Anticommutation bounds for Ising bonds with mixed axes in a field on a trivalent cage of 5 quadrilaterals, 2 pentagons and 3 hexagons

With Pauli matrices X, Y, Z on 16 sites, H is the sum of
−XᵢXⱼ on i–j = 1–10, 8–9, 11–12, 15–16
−ZᵢZⱼ on i–j = 1–2, 2–12, 4–5, 7–8, 7–15, 13–14
−3YᵢYⱼ on i–j = 1–4, 2–3, 3–4, 3–13, 5–6, 5–8, 6–7, 6–14, 9–10, 9–16, 10–11, 11–16, 12–13, 14–15
−2Zᵢ on every site
Bound its lowest eigenvalue E₀.

Bounds, including those on the stars' eigenvalues, are rounded outwards (lower ones down, upper ones up). Percentages come from the printed bounds.

The 40 terms alone give E₀ ≥ −10×1 − 14×3 − 16×2 = −84. If strings P anticommute in pairs, (Σ cP)² = Σ c². Split H into such groups, and add up their minima:
  −X₁X₁₀ − 3Y₁Y₄ − 2Z₁ ≥ −√14
  −X₈X₉ − 3Y₉Y₁₆ − 2Z₉ ≥ −√14
  −X₁₁X₁₂ − 3Y₁₂Y₁₃ − 2Z₁₂ ≥ −√14
  −X₁₅X₁₆ − 3Y₁₄Y₁₅ − 2Z₁₅ ≥ −√14
  −3Y₂Y₃ − 2Z₂ ≥ −√13
  −3Y₃Y₄ − 2Z₄ ≥ −√13
  −3Y₃Y₁₃ − 2Z₃ ≥ −√13
  −3Y₅Y₆ − 2Z₅ ≥ −√13
  −3Y₅Y₈ − 2Z₈ ≥ −√13
  −3Y₆Y₇ − 2Z₇ ≥ −√13
  −3Y₆Y₁₄ − 2Z₁₄ ≥ −√13
  −3Y₉Y₁₀ − 2Z₁₀ ≥ −√13
  −3Y₁₀Y₁₁ − 2Z₁₁ ≥ −√13
  −3Y₁₁Y₁₆ − 2Z₁₆ ≥ −√13
  the 8 terms left, one by one, ≥ −10
So E₀ ≥ −4×√14 − 6×1 − 10×√13 − 2×2 ≥ −61.023.

Halving some terms between two groups does better:
  −0.5X₁X₁₀ − 3Y₁Y₄ − 2Z₁ ≥ −√13.25
  −0.5X₁X₁₀ − 3Y₉Y₁₀ − 2Z₁₀ ≥ −√13.25
  −0.5X₈X₉ − 3Y₅Y₈ − 2Z₈ ≥ −√13.25
  −0.5X₈X₉ − 3Y₉Y₁₆ − 2Z₉ ≥ −√13.25
  −0.5X₁₁X₁₂ − 3Y₁₀Y₁₁ − 2Z₁₁ ≥ −√13.25
  −0.5X₁₁X₁₂ − 1.5Y₁₂Y₁₃ − 2Z₁₂ ≥ −√6.5
  −0.5X₁₅X₁₆ − 3Y₁₁Y₁₆ − 2Z₁₆ ≥ −√13.25
  −0.5X₁₅X₁₆ − 1.5Y₁₄Y₁₅ − 2Z₁₅ ≥ −√6.5
  −Z₁Z₂ − 1.5Y₂Y₃ ≥ −√3.25
  −Z₂Z₁₂ − 1.5Y₁₂Y₁₃ ≥ −√3.25
  −Z₄Z₅ − 1.5Y₅Y₆ ≥ −√3.25
  −Z₇Z₈ − 1.5Y₆Y₇ ≥ −√3.25
  −Z₇Z₁₅ − 1.5Y₁₄Y₁₅ ≥ −√3.25
  −Z₁₃Z₁₄ − 1.5Y₃Y₁₃ ≥ −√3.25
  −1.5Y₂Y₃ − 2Z₂ ≥ −2.5
  −1.5Y₃Y₄ − 2Z₃ ≥ −2.5
  −1.5Y₃Y₄ − 2Z₄ ≥ −2.5
  −1.5Y₃Y₁₃ − 2Z₁₃ ≥ −2.5
  −1.5Y₅Y₆ − 2Z₅ ≥ −2.5
  −1.5Y₆Y₇ − 2Z₇ ≥ −2.5
  −1.5Y₆Y₁₄ − 2Z₆ ≥ −2.5
  −1.5Y₆Y₁₄ − 2Z₁₄ ≥ −2.5
So E₀ ≥ −6×√13.25 − 2×√6.5 − 6×√3.25 − 8×2.5 ≥ −57.757.

Or split H into stars, each with the field on a site and half of each of its bonds. Their lowest eigenvalues are at least −2.959 for {1,8,12,15}, −3.355 for {2,7}, −4.925 for {3,6}, −3.906 for {4,5,13,14} and −3.641 for {9,10,11,16}, so E₀ ≥ −58.584.

From above, take a stabilizer state with Y₁Y₄ = Y₂Y₃ = Y₃Y₄ = Y₃Y₁₃ = Y₅Y₆ = Y₅Y₈ = Y₆Y₇ = Y₆Y₁₄ = Y₉Y₁₀ = Y₉Y₁₆ = Y₁₀Y₁₁ = Y₁₂Y₁₃ = Y₁₄Y₁₅ = +1. Then Y₁₁Y₁₆ = Y₉Y₁₀·Y₉Y₁₆·Y₁₀Y₁₁ = +1. The other 26 terms average 0, as each anticommutes with one of these (X₁X₁₀ with Y₁Y₄, X₈X₉ with Y₅Y₈, X₁₁X₁₂ with Y₁₀Y₁₁, X₁₅X₁₆ with Y₉Y₁₆, Z₁Z₂ with Y₁Y₄, Z₂Z₁₂ with Y₂Y₃, Z₄Z₅ with Y₁Y₄, Z₇Z₈ with Y₅Y₈, …). So E₀ ≤ −14×3 = −42.

A Lanczos vector on 65,536 states certifies E₀ ≤ −52.61823. Relative to that upper bound, the groups are 9.8% off, the stars 11% and the stabilizer state 20%. A moment bound minimizes ⟨H⟩ requiring only ⟨O†O⟩ ≥ 0, for O in the span of 1 and:
  the 48 single Paulis (116 moments after symmetry): E₀ ≥ −57.511, 9.3% off
  the 40 terms, knowing only which anticommute (Lovász): E₀ ≥ −57.103, 8.5% off
  the terms, with their true products (205 moments): E₀ ≥ −56.100, 6.6% off
  + all strings on a site or bond (1893 moments, 3 s): E₀ ≥ −52.727, 0.21% off
  + products of touching terms (2526 moments, 7 s): E₀ ≥ −52.664, 0.087% off

Uncertified means of each type of term:
term | Lovász | last relaxation | a ground state
XX | 0.126 | 0.114 | 0.105
ZZ | 0.703 | 0.584 | 0.583
YY | 0.739 | 0.690 | 0.688
Z | 0.666 | 0.617 | 0.619